Anisotropic two-photon Rabi model: which of two sectors lies lower

A doublet (σz = ±1, σ₊ = σ₋† = |↑⟩⟨↓|) couples to an untruncated oscillator a. In units of a's quantum,
H = a†a + 2.5σz + 0.3(a²σ₊ + a†²σ₋) + 0.4(a†²σ₊ + a²σ₋).
E₁ is the lowest energy among the states that H connects to |0,↓⟩ (no quanta), and E₂ the same for |1,↓⟩. Enclose E₂ − E₁.

Bounds are rounded outwards (lower ones down, upper ones up), and pivots are rounded down. Gaps come from the printed numbers.

First sector. a²σ₊ annihilates |0,↓⟩, and a†²σ₊ and a†²σ₋ alternately generate |0,↓⟩, |2,↑⟩, |4,↓⟩, |6,↑⟩, |8,↓⟩, …. In this chain d(n) = ⟨n|H|n⟩ and β(n) = ⟨n−1|H|n⟩², counting sites from 0.
|4j,↓⟩: d(2j) = 4j − 2.5, β(2j) = 0.09(4j)(4j−1).
|4j+2,↑⟩: d(2j+1) = (4j+2) + 2.5 = 4j + 4.5, β(2j+1) = 0.16(4j+2)(4j+1).
Thus d = −2.5, 4.5, 1.5, 8.5, 5.5, 12.5, 9.5, 16.5, … and β = 0, 0.32, 1.08, 4.8, 5.04, 14.4, 11.88, 29.12, ….

Second sector. a²σ₊ annihilates |1,↓⟩, and a†²σ₊ and a†²σ₋ alternately generate |1,↓⟩, |3,↑⟩, |5,↓⟩, |7,↑⟩, |9,↓⟩, ….
|4j+1,↓⟩: d(2j) = (4j+1) − 2.5 = 4j − 1.5, β(2j) = 0.09(4j+1)(4j).
|4j+3,↑⟩: d(2j+1) = (4j+3) + 2.5 = 4j + 5.5, β(2j+1) = 0.16(4j+3)(4j+2).
Thus d = −1.5, 5.5, 2.5, 9.5, 6.5, 13.5, 10.5, 17.5, … and β = 0, 0.96, 1.8, 6.72, 6.48, 17.6, 14.04, 33.6, ….

In the first sector, ψ = (50, −4, 1) has Σψ² = 2517 and Σdψ² = −6250 + 72 + 1.5 = −6176.5, and the links subtract 2(200√0.32 + 4√1.08) ≥ 234.5, so ⟨H⟩ ≤ (−6176.5 − 234.5)/2517 ≤ −2.547. For any weight q > 0, a link can lower the energy by at most qψ(n)² + (β/q)ψ(n−1)², by a completed square. So H ≥ diag R, with R(n) = d(n) − q(n) − β(n+1)/q(n+1) and q(0) = 0. In the second sector, q(2j) = 0.5(4j+1) and q(2j+1) = 0.8(4j+3) give, for n ≥ 1,
R(2j) = 4j − 1.5 − 0.5(4j+1) − 0.2(4j+2) = 1.2j − 2.4,
R(2j+1) = 4j + 5.5 − 0.8(4j+3) − 0.18(4j+4) = 0.08j + 2.38.
Beyond site 3, R(n) ≥ R(4) = 0 ≥ x = −1.646, so there the pivots of H − x, eliminated inwards by p(n) = d(n) − x − β(n+1)/p(n+1), are at least q(n). From q(4) = 4.5, rounding down:
p(3): 11.146 − 6.48/4.5 → 9.706
p(2): 4.146 − 6.72/9.706 → 3.453
p(1): 7.146 − 1.8/3.453 → 6.624
p(0): 0.146 − 0.96/6.624 → 0.001
All are positive, so E₂ ≥ −1.646 > −2.547 ≥ E₁.

Conversely, for E₂, ψ = (50, −7, 3, −1) has Σψ² = 2559 and Σdψ² = −3750 + 269.5 + 22.5 + 9.5 = −3448.5, and the links subtract 2(350√0.96 + 21√1.8 + 3√6.72) ≥ 757.7, so ⟨H⟩ ≤ (−3448.5 − 757.7)/2559 ≤ −1.643. For E₁, q(2j) = 0.625(4j) and q(2j+1) = 0.625(4j+2) give
R(2j) = 4j − 2.5 − 0.625(4j) − 0.256(4j+1) = 0.476j − 2.756,
R(2j+1) = 4j + 4.5 − 0.625(4j+2) − 0.144(4j+3) = 0.924j + 2.818.
Beyond site 3, R(n) ≥ R(4) = −1.804 ≥ x = −2.549, and from q(4) = 5:
p(3): 11.049 − 5.04/5 → 10.041
p(2): 4.049 − 4.8/10.041 → 3.57
p(1): 7.049 − 1.08/3.57 → 6.746
p(0): 0.049 − 0.32/6.746 → 0.001
Hence 0.901 ≤ E₂ − E₁ ≤ −1.643 + 2.549 = 0.906.

With more digits, and the two gaps' sum relative to the splitting of about 0.903:
last site kept | E₁ | E₂ | both gaps/splitting | decided | time
1 | [−2.5484, −2.5454] | [−1.650, −1.634] | 0.021 | yes | 5 ms
2 | [−2.54807, −2.54719] | [−1.6469, −1.6430] | 0.0053 | yes | 5 ms
3 | [−2.547444, −2.547418] | [−1.64494, −1.64465] | 3.5e-4 | yes | 7 ms
4 | [−2.5474399, −2.5474331] | [−1.644853, −1.644799] | 6.7e-5 | yes | 6 ms
So 0.902580 ≤ E₂ − E₁ ≤ 0.902641 from the last row, against 1 without the coupling. The last row's upper states have ⟨a†a⟩ ≈ 0.0165 and ⟨σz⟩ ≈ −0.986, against ⟨a†a⟩ ≈ 1.06 and ⟨σz⟩ ≈ −0.957 (uncertified).

With the couplings scaled by λ:
λ | E₂ − E₁
0.25 | [0.994, 0.995]
0.5 | [0.976, 0.977]
0.75 | [0.946, 0.947]
1 | [0.902, 0.903]
1.25 | [0.839, 0.840]